The band edge of a layered potential

(a) A particle on the line has H = −d²/dx² + V (ħ²/2m = 1). V is periodic, and each period has layers of widths w = (1/4, 1, 1/2) and heights h = (0, 16, 1). Enclose the bottom E₀ of the spectrum.
(b) As in (a), with h = (0, 16, 3).

Bounds are rounded outwards (lower ones down, upper ones up), the free gap is rounded down, and the rank-one test's sum is rounded up. Percentages come from the rounded numbers as printed.

(a) The bottom belongs to a periodic function, and H ≥ V + W′ − W² for any W. The mean of V is μ = (16 + 1/2)/(7/4) = 66/7, an upper bound. With W′ = μ − V, W passes the interfaces at 0, 33/14, −59/14, 0 plus a constant, so centring it gives E₀ ≥ 66/7 − (23/7)² = −67/49 > −1.368, no better than min V.

On one period −d²/dx² ≥ Δ(1 − |1⟩⟨1|), with Δ ≤ 4π²/(Σw)², the free gap, and |1⟩ the normalized constant. By Cauchy–Schwarz, H ≥ E if E < Δ and Σw/(h + Δ − E) ≤ Σw/Δ. Here 64π²/49 > 25/2 = Δ, and E = 16/3 passes the rank-one test: 3/86 + 6/139 + 3/49 ≤ 0.13928 ≤ 7/50. So E₀ ≥ 16/3 > 5.333.

For an upper bound let g be periodic with mean zero and g″ = V − μ, so that ∫Vg = −∫g′². At depth t in each layer, the first-order correction is
  g = 155/224 − 27t/28 − 33t²/7: ∫g′² = 3963/3136, ∫g² = 62301/1003520
  g = 5/32 − 93t/28 + 23t²/7: ∫g′² = 8467/2352, ∫g² = 171263/752640
  g = 27/224 + 13t/4 − 59t²/14: ∫g′² = 6553/4704, ∫g² = 39989/215040
In all ∫g′² = 2803/448, ∫g² = 68181/143360 and ∫(V − μ)g² = −16493/25088. So 1 + (4/5)g gives E₀ ≤ 66/7 + (−8409/1400 − 16493/39200)/(7/4 + 68181/224000) < 6.301.

So 5.333 ≤ E₀ ≤ 6.301, a gap of 30% of the depth below V's mean (3.19). Numerically (uncertified) E₀ ≈ 6.2402. On the same scale the lower bounds −1.368 and 5.333 miss it by 239% and 28%, and the upper bounds 9.429 and 6.301 by 100% and 1.9%.

(b) The mean of V is μ = (16 + 3/2)/(7/4) = 10, an upper bound. With W′ = μ − V, W passes the interfaces at 0, 5/2, −7/2, 0 plus a constant, so centring it gives E₀ ≥ 10 − 3² = 1.

Here 64π²/49 > 25/2 = Δ, and E = 25/4 passes the rank-one test: 1/25 + 4/89 + 2/37 ≤ 0.139 ≤ 7/50. So E₀ ≥ 25/4 = 6.25.

At depth t in each layer, the first-order correction is
  g = 145/224 − 17t/28 − 5t²: ∫g′² = 9337/9408, ∫g² = 5093/86016
  g = 41/224 − 87t/28 + 3t²: ∫g′² = 2361/784, ∫g² = 6747/35840
  g = 17/224 + 81t/28 − 7t²/2: ∫g′² = 5473/4704, ∫g² = 31069/215040
In all ∫g′² = 2315/448, ∫g² = 8027/20480 and ∫(V − μ)g² = −8493/17920. So 1 + g gives E₀ ≤ 10 + (−2315/448 − 8493/17920)/(7/4 + 8027/20480) < 7.37.

So 6.25 ≤ E₀ ≤ 7.37, a gap of 42% of the depth below V's mean (2.69). Numerically (uncertified) E₀ ≈ 7.311. On the same scale the lower bounds 1.00 and 6.25 miss it by 235% and 39%, and the upper bounds 10.00 and 7.37 by 100% and 2.2%.